Temple's inequality for a linear potential in three dimensions

(a) A particle in three dimensions has H = −∇² + V with V = 9r (ħ²/2m = 1). E₀ is its lowest energy with angular momentum ℓ = 2. Enclose E₀ from the mean and variance of H in simple states, with a proved bound on the next level.
(b) As in (a), with ℓ = 3.

Bounds are rounded outwards (lower ones down, upper ones up), ρ is rounded down, and energy variances are rounded up. Gaps and percentages come from the rounded numbers as printed.

(a) Writing ψ = r²Yf(r), with Y a spherical harmonic, makes f a radial function in 7 dimensions, with ∇²f = f″ + 6f′/r and weight r⁶.

Let E₁ be the next level in this sector. The Coulomb potential V₀ = −18/r has levels eₙ = −81/(n + 3)². Since
  r(V − V₀ − 127/5) = 9r² − 127r/5 + 18 = 9(r − 127/90)² + 71/900 ≥ 0
min–max gives E₁ ≥ −81/16 + 127/5 = 1627/80.

If E₁ ≥ ρ, then (H − E₀)(H − ρ) ≥ 0, so a state of mean energy η < ρ and variance σ² gives Temple's bounds η − σ²/(ρ − η) ≤ E₀ ≤ η. Take ρ = 61/3.

For f = φ = r² e^(−4r), (H + 16)f = (9r + 40/r − 14/r²)φ. Averaging over the normalized φ², ⟨rⁿ⁺¹⟩/⟨rⁿ⟩ = (n + 11)/8, so ⟨1/r⁴⟩ = 256/315, ⟨1/r³⟩ = 32/45, ⟨1/r²⟩ = 32/45, ⟨1/r⟩ = 4/5, ⟨r⟩ = 11/8 and ⟨r²⟩ = 33/16. Then
  (f, (H + 16)f) = ⟨9r + 40/r − 14/r²⟩ = 99/8 + 32 − 448/45 = 12391/360
  ‖(H + 16)f‖² = ⟨81r² + 720 − 252/r + 1600/r² − 1120/r³ + 196/r⁴⟩ = 2673/16 + 720 − 1008/5 + 10240/9 − 7168/9 + 7168/45 = 853981/720
so η = −16 + 12391/360 = 6631/360 and σ² = 853981/720 − (12391/360)² < 1.39. Thus E₀ ≥ 6631/360 − 1.39/(61/3 − 6631/360) > 17.69.

So 17.69 ≤ E₀ ≤ 18.42, a gap of 4.0% of the height above the bottom of the well. Numerically (uncertified) E₀ ≈ 18.381. On the same scale the lower bound misses it by 3.8%, and the upper by 0.21%. With the numerical E₁ ≈ 24.36 for ρ, this state would give about 18.185 (uncertified).

(b) Writing ψ = r³Yf(r), with Y a spherical harmonic, makes f a radial function in 9 dimensions, with ∇²f = f″ + 8f′/r and weight r⁸.

The Coulomb potential V₀ = −32/r has levels eₙ = −256/(n + 4)². Since
  r(V − V₀ − 271/8) = 9r² − 271r/8 + 32 = 9(r − 271/144)² + 287/2304 ≥ 0
min–max gives E₁ ≥ −256/25 + 271/8 = 4727/200.

Take ρ = 118/5.

For f = φ = r² e^(−4r), (H + 16)f = (9r + 48/r − 18/r²)φ. Averaging over the normalized φ², ⟨rⁿ⁺¹⟩/⟨rⁿ⟩ = (n + 13)/8, so ⟨1/r⁴⟩ = 512/1485, ⟨1/r³⟩ = 64/165, ⟨1/r²⟩ = 16/33, ⟨1/r⟩ = 2/3, ⟨r⟩ = 13/8 and ⟨r²⟩ = 91/32. Then
  (f, (H + 16)f) = ⟨9r + 48/r − 18/r²⟩ = 117/8 + 32 − 96/11 = 3335/88
  ‖(H + 16)f‖² = ⟨81r² + 864 − 324/r + 2304/r² − 1728/r³ + 324/r⁴⟩ = 7371/32 + 864 − 216 + 12288/11 − 36864/55 + 6144/55 = 505785/352
so η = −16 + 3335/88 = 1927/88 and σ² = 505785/352 − (3335/88)² = 5045/7744. Thus E₀ ≥ 1927/88 − (5045/7744)/(118/5 − 1927/88) = 64459/2996 > 21.51.

So 21.51 ≤ E₀ ≤ 21.90, a gap of 1.8% of the height above the bottom of the well. Numerically (uncertified) E₀ ≈ 21.854. On the same scale the lower bound misses it by 1.6%, and the upper by 0.21%. With the numerical E₁ ≈ 27.40 for ρ, this state would give about 21.779 (uncertified).